Handy–Bessis bounds for a superconducting island with Josephson energy −6 cos φ + 5 cos 2φ − 3 cos 3φ

A superconducting island has H = 4n² + V in units of its charging energy e²/2C, with V = −6 cos φ + 5 cos 2φ − 3 cos 3φ. The phase φ has period 2π, and n = −i d/dφ counts Cooper pairs, with no cut-off. V has local minima of −5.20 at φ ≈ ±1.69; a local minimum of −4.00 at φ = 0; local maxima of −2.11 at φ ≈ ±0.825; a local maximum of 14.0 at φ = π. Bound the lowest level, E₀.

Bounds, including derived ones, are rounded outwards (lower ones down, upper ones up). Widths come from the printed numbers.

The lowest state has no node, so cₜ = ∫ψ cos tφ dφ are the moments of a positive measure. For a test function h, (H − E)h = R with
  R = −4h″ + (−6 cos φ + 5 cos 2φ − 3 cos 3φ − E)h.
At E = E₀, ∫Rψ dφ = 0. Taking h = cos tφ gives
  −1.5cₜ₊₃ + 2.5cₜ₊₂ − 3cₜ₊₁ + [4t² − E]cₜ − 3cₜ₋₁ + 2.5cₜ₋₂ − 1.5cₜ₋₃ = 0
With c₀ = 1, in terms of E, c₁ and c₂,
  c₃ = (−E − 6c₁ + 5c₂)/3
  c₄ = (−18 − 5E + 9c₁ − 6Ec₁ − 2c₂)/9
  c₅ = (−45 − 7E + 72c₁ − 30Ec₁ + 188c₂ − 18Ec₂)/27
  c₆ = (18 − 593E + 18E² − 3555c₁ + 66Ec₁ + 4054c₂ − 180Ec₂)/81
  c₇ = (−19836 − 8113E + 180E² − 7974c₁ − 6204Ec₁ + 108E²c₁ + 14177c₂ − 540Ec₂)/243

Their Toeplitz matrix must be positive. Where that fails, some h has R > 0, which the integral above forbids at E₀. At E = −3.3,
  h = 32 + 16 cos φ − 4 cos 2φ + cos 3φ
  h″ = −16 cos φ + 16 cos 2φ − 9 cos 3φ
  R = 46.1 − 14.7 cos φ + 7.8 cos 2φ − 4.7 cos 3φ − 37 cos 4φ + 8.5 cos 5φ − 1.5 cos 6φ
R is positive, with minimum 1.3 at φ ≈ ±1.64. As h > 0 too, the local energy E + R/h exceeds E, and E₀ > −3.3 (Barta).
At E = −2.25,
  h = 500 + 308 cos φ − 59 cos 2φ + 15 cos 3φ + 10 cos 4φ − cos 5φ
  h″ = −308 cos φ + 236 cos 2φ − 135 cos 3φ − 160 cos 4φ + 25 cos 5φ
  R = 31 − 17 cos φ + 18.75 cos 2φ − 11.75 cos 3φ + 11 cos 4φ − 6.25 cos 5φ + 5.5 cos 6φ − 17.5 cos 7φ + 1.5 cos 8φ
R is positive, with minimum 4.0 at φ ≈ ±1.79. Also h > 0, so E₀ > −2.25.
At E = −1,
  h = −52 − 40 cos φ + 4 cos 2φ − cos 3φ
  h″ = 40 cos φ − 16 cos 2φ + 9 cos 3φ
  R = 79.5 − 8.5 cos φ − 9 cos 2φ + 7 cos 3φ + 73 cos 4φ − 8.5 cos 5φ + 1.5 cos 6φ
R is positive, with minimum 1.5 at φ ≈ ±0.797. Here h < 0, so the local energy E + R/h is below E, and E₀ < −1.
At E = −2.17,
  h = −504 − 317 cos φ + 60 cos 2φ − 15 cos 3φ − 10 cos 4φ + cos 5φ
  h″ = 317 cos φ − 240 cos 2φ + 135 cos 3φ + 160 cos 4φ − 25 cos 5φ
  R = 29.82 − 16.89 cos φ + 15.2 cos 2φ − 0.55 cos 3φ + 5.8 cos 4φ + 4.67 cos 5φ − 5.5 cos 6φ + 17.5 cos 7φ − 1.5 cos 8φ
R is positive, with minimum 3.9 at φ ≈ ±1.30. Here h < 0, so the local energy E + R/h is below E, and E₀ < −2.17.
The table has the best bounds found as more moments are used, each with an exactly checked h. Diagonalization guides the search for E. The interval's width is relative to the first excitation energy, E₁ − E₀ ≈ 3.40.

moments up to | largest parity block | E₀ | width | seconds
harmonic 4 | 3 | [−5.2, −0.6] | 1.4 | 0.02
harmonic 6 | 4 | [−3.0, −1.1] | 0.56 | 0.02
harmonic 8 | 5 | [−2.235, −2.183] | 0.015 | 0.03
harmonic 10 | 6 | [−2.2110, −2.2072] | 0.0011 | 0.03
harmonic 12 | 7 | [−2.20929, −2.20889] | 1.2×10⁻⁴ | 0.04
harmonic 14 | 8 | [−2.2090913, −2.2090861] | 1.5×10⁻⁶ | 0.05
harmonic 16 | 9 | [−2.20908869, −2.20908866] | 8.8×10⁻⁹ | 0.06

E₀ is concave in the coefficient of cos φ in V, with slope ⟨cos φ⟩. The same method gives E₀ ≥ −2.3076079 at −6.2 and E₀ ≥ −2.1132232 at −5.8. The chords to E₀ ≤ −2.20908866 at −6 put ⟨cos φ⟩ in [0.479, 0.493], and diagonalization gives 0.486.

Perturbation theory about the free island multiplies its lowest state by 1 + h₁ + h₂ + …, with
  h₁ = (72 cos φ − 15 cos 2φ + 4 cos 3φ)/48
  h₂ = (−123600 cos φ + 40320 cos 2φ − 12000 cos 3φ + 4725 cos 4φ − 624 cos 5φ + 80 cos 6φ)/92160
Its partial sums, of the terms as rounded, compare with the best bounds on E₀ as follows.

order | energy term | sum | (sum − nearer bound)/(E₁ − E₀)
0 and 1 | 0 | 0 | 0.65
2 | −173/32 ≈ −5.41 | −5.41 | −0.94
3 | 85/16 ≈ 5.31 | −0.10 | 0.62
4 | ≈ 0.84 | 0.74 | 0.87
5 | ≈ −12.24 | −11.50 | −2.7
6 | ≈ 14.08 | 2.58 | 1.4

Let E* be the lowest level for V = −3 cos φ + 5 cos 2φ − 3 cos 3φ. With test functions h,
  R = −4h″ + (−3 cos φ + 5 cos 2φ − 3 cos 3φ − E)h
  −1.5cₜ₊₃ + 2.5cₜ₊₂ − 1.5cₜ₊₁ + [4t² − E]cₜ − 1.5cₜ₋₁ + 2.5cₜ₋₂ − 1.5cₜ₋₃ = 0
  c₃ = (−E − 3c₁ + 5c₂)/3
  c₄ = (−9 − 5E + 24c₁ − 6Ec₁ + 7c₂)/9
  c₅ = (−16E + 93c₁ − 30Ec₁ + 278c₂ − 18Ec₂)/27
At E = −1.17,
  h = 225 + 63.7 cos φ − 54 cos 2φ + 12 cos 3φ + 3.7 cos 4φ − cos 5φ
  h″ = −63.7 cos φ + 216 cos 2φ − 108 cos 3φ − 59.2 cos 4φ + 25 cos 5φ
  R = 14.7 + 0.029 cos φ − 0.53 cos 2φ + 3.24 cos 3φ − 5.921 cos 4φ + 4.28 cos 5φ − 7.25 cos 6φ − 8.05 cos 7φ + 1.5 cos 8φ
R is positive, with minimum 1.5 at φ ≈ ±1.86. Also h > 0, so E* > −1.17.
At E = −1.04,
  h = −233 − 67 cos φ + 56 cos 2φ − 12.4 cos 3φ − 4 cos 4φ + cos 5φ
  h″ = 67 cos φ − 224 cos 2φ + 111.6 cos 3φ + 64 cos 4φ − 25 cos 5φ
  R = 16.78 + 0.82 cos φ − 2.66 cos 2φ − 3.296 cos 3φ − 2.56 cos 4φ − 7.96 cos 5φ + 7.1 cos 6φ + 8.5 cos 7φ − 1.5 cos 8φ
R is positive, with minimum 1.0 at φ ≈ ±1.42. Here h < 0, so the local energy E + R/h is below E, and E* < −1.04.
Moments up to harmonic 16 put E* in [−1.10860562, −1.10860542], and E* − E₀ in [1.10048304, 1.10048327].